Relaxation rate of a facilitated spin chain

In equilibrium the sites of an infinite chain independently hold 0 or 1, with probabilities 1/3 and 2/3. Site i is redrawn at rate 1 if at least one of the sets {i − 1, i + 2}, {i − 1, i + 3} and {i + 1, i + 2, i + 3} holds only 1's, and is frozen otherwise. Bound the generator's gap Δ.

All bounds are rounded outwards (lower ones down, upper ones up). The percentage width comes from the printed bounds, as does the percentage after “at least”, which is rounded down.

Minus the generator is H = Σhᵢ, where hᵢ = g(1 − average over site i), and the rate g depends on the context, which is written with a dot for that site. A site with 111 on its right is always mobile, so that string can spread to free any site, and only constants are invariant.

On 2 free sites (in parentheses) between fixed ones, the nonzero blocks of H are
0(00,01,10,11)111 (and 4 more with this spectrum): [[2,−2,0,0], [−1,3,0,−2], [0,0,2,−2], [0,−1,−1,2]]/3, characteristic polynomial x(x − 1)(3x² − 6x + 2), eigenvalues 0, (3 − √3)/3, 1, (3 + √3)/3
0(01,10,11)110: [[2,0,−2], [0,2,−2], [−1,−1,2]]/3, eigenvalues 0, 2/3, 4/3
0(10,11)001 (and 6 more with this spectrum): [[2,−2], [−1,1]]/3, eigenvalues 0, 1
1(00,01,10,11)111: [[4,−2,−2,0], [−1,3,0,−2], [−1,0,3,−2], [0,−1,−1,2]]/3, eigenvalues 0, 1 (×2), 2

On 3 free sites, the slowest blocks of H are
0(000,001,010,011,100,101,110,111)111: [[2,−2,0,0,0,0,0,0], [−1,3,0,−2,0,0,0,0], [0,0,2,−2,0,0,0,0], [0,−1,−1,4,0,0,0,−2], [0,0,0,0,4,−2,−2,0], [0,0,0,0,−1,3,0,−2], [0,0,0,0,−1,0,3,−2], [0,0,0,−1,0,−1,−1,3]]/3, characteristic polynomial x(x − 1)²(9x² − 21x + 8)(9x³ − 33x² + 32x − 6), eigenvalues 0, 0.245, (7 − √17)/6, 1 (×2), 1.25, …
1(000,001,010,011,100,101,110,111)101: [[2,0,0,0,−2,0,0,0], [0,2,0,0,0,−2,0,0], [0,0,4,−2,0,0,−2,0], [0,0,−1,3,0,0,0,−2], [−1,0,0,0,3,0,−2,0], [0,−1,0,0,0,3,0,−2], [0,0,−1,0,−1,0,4,−2], [0,0,0,−1,0,−1,−1,3]]/3, characteristic polynomial x(x − 1)²(3x² − 6x + 2)(9x³ − 36x² + 39x − 8), eigenvalues 0, 0.266, (3 − √3)/3, 1 (×2), 1.48, …

Upper bounds. A test function Σₓe^(ikx)uₓ gives Δ ≤ f/S, its Dirichlet form over its variance, per site. Below, [w] is 1 where the string w occurs and 0 elsewhere. For u = [000000] at k = 0, f sums probability × rate × |change|² over one direction of each move that contributes: 00000(1→0)111 16/19683 × 1/3 × 1. S is the Fourier sum of the covariances at all distances, and both come from unrounded values. The best few distinct bounds from each length of string, with k the best multiple of π/2 or π/3 for each u:
u | mean | covariance at distance 0, 1, … | k | S | f | Δ ≤
[0] | 1/3 | 2/9 | 0 | 2/9 | 112/729 | 56/81
[00] | 1/9 | 8/81, 2/81 | 0 | 4/27 | 16/243 | 4/9
[01] | 2/9 | 14/81, −4/81 | π | 22/81 | 128/729 | 64/99
[000] | 1/27 | 26/729, 8/729, 2/729 | 0 | 46/729 | 40/2187 | 20/69
[101] | 4/27 | 92/729, −16/729, 8/729 | π | 140/729 | 296/2187 | 74/105
[0000] | 1/81 | 80/6561, 26/6561, 8/6561, 2/6561 | 0 | 152/6561 | 16/6561 | 2/19
[00000] | 1/243 | 242/59049, 80/59049, 26/59049, 8/59049, … | 0 | 158/19683 | 16/19683 | 8/79
[000000] | 1/729 | 0.00137, 0.000455, 80/531441, 26/531441, … | 0 | 1444/531441 | 16/59049 | 36/361
Optimizing u on 2, 3, 7, 9 sites (2, 4, 64, 256 parameters, 0.4 s) gives Δ ≤ 4/9, 0.273, 0.0671, 0.0588 at k = 0.

Lower bounds. Let εₘ be the least nonzero level of m consecutive terms with the worst fixed boundary. Terms more than 3 apart commute, so their products are ≥ 0, and ‖h‖ ≤ 1. Squaring the block and adding its translates, as Knabe did, then gives Δ ≥ (mεₘ − 3²)/(m − 3), which no length below makes positive. More flexibly, a semidefinite program makes Σᵢⱼhᵢhⱼ/(m − |i − j|) − γΣhᵢ/m + Y⊗1 − 1⊗Y ≥ 0 on the block, where Y acts on the excited states of m − 1 terms, within each class of strings that they connect. Over all translates Y cancels and only distant products are missing, so H² ≥ γH and Δ ≥ γ.
m | largest matrix | εₘ ≥ | that boundary | unknowns in Y | γ | seconds
4 | 16 | 0.1532 | 0…111 | 231 | fails (≈ −0.18) | 0.1
5 | 32 | 0.1108 | 0…111 | 1086 | fails (≈ −0.026) | 0.6
6 | 64 | 0.0894 | 0…111 | 4672 | 0.0189 | 20
7 | 128 | 0.0771 | 0…111 | – | not run | 0.2
8 | 256 | 0.0693 | 0…111 | – | not run | 0.5

What mattered at m = 6. Each version of that inequality is limited by a worst block state (uncertified), whose products at distance 0, 1, … add up to about the best γ, in units of its energy. With Y = 0 it has 44, 16, 14, 19, 5, 2% of its energy on successive terms, whereas Y forces equal shares.
version | % of its energy in the leading contexts | products by distance | γ
Y = 0 | 0·111: 64, 1·111: 17, 1·011: 7, 1·101: 6, the rest: 6 | 1.000, −0.281, −0.277, −0.832, 0.015, 0.002 | none
no products beyond distance 3 | 0·111: 61, 1·010: 9, 1·001: 8, 1·110: 7, the rest: 15 | 1.000, −0.454, −0.148, −0.479 | none
full | 0·111: 79, 1·001: 7, 1·111: 4, 1·110: 3, the rest: 7 | 1.0000, −0.5313, −0.0681, −0.4219, 0.0317, 0.0085 | 0.0189

So 0.0189 ≤ Δ ≤ 0.0588, a width of 68% of the upper bound. The level ε₈ exceeds Δ by at least 17%.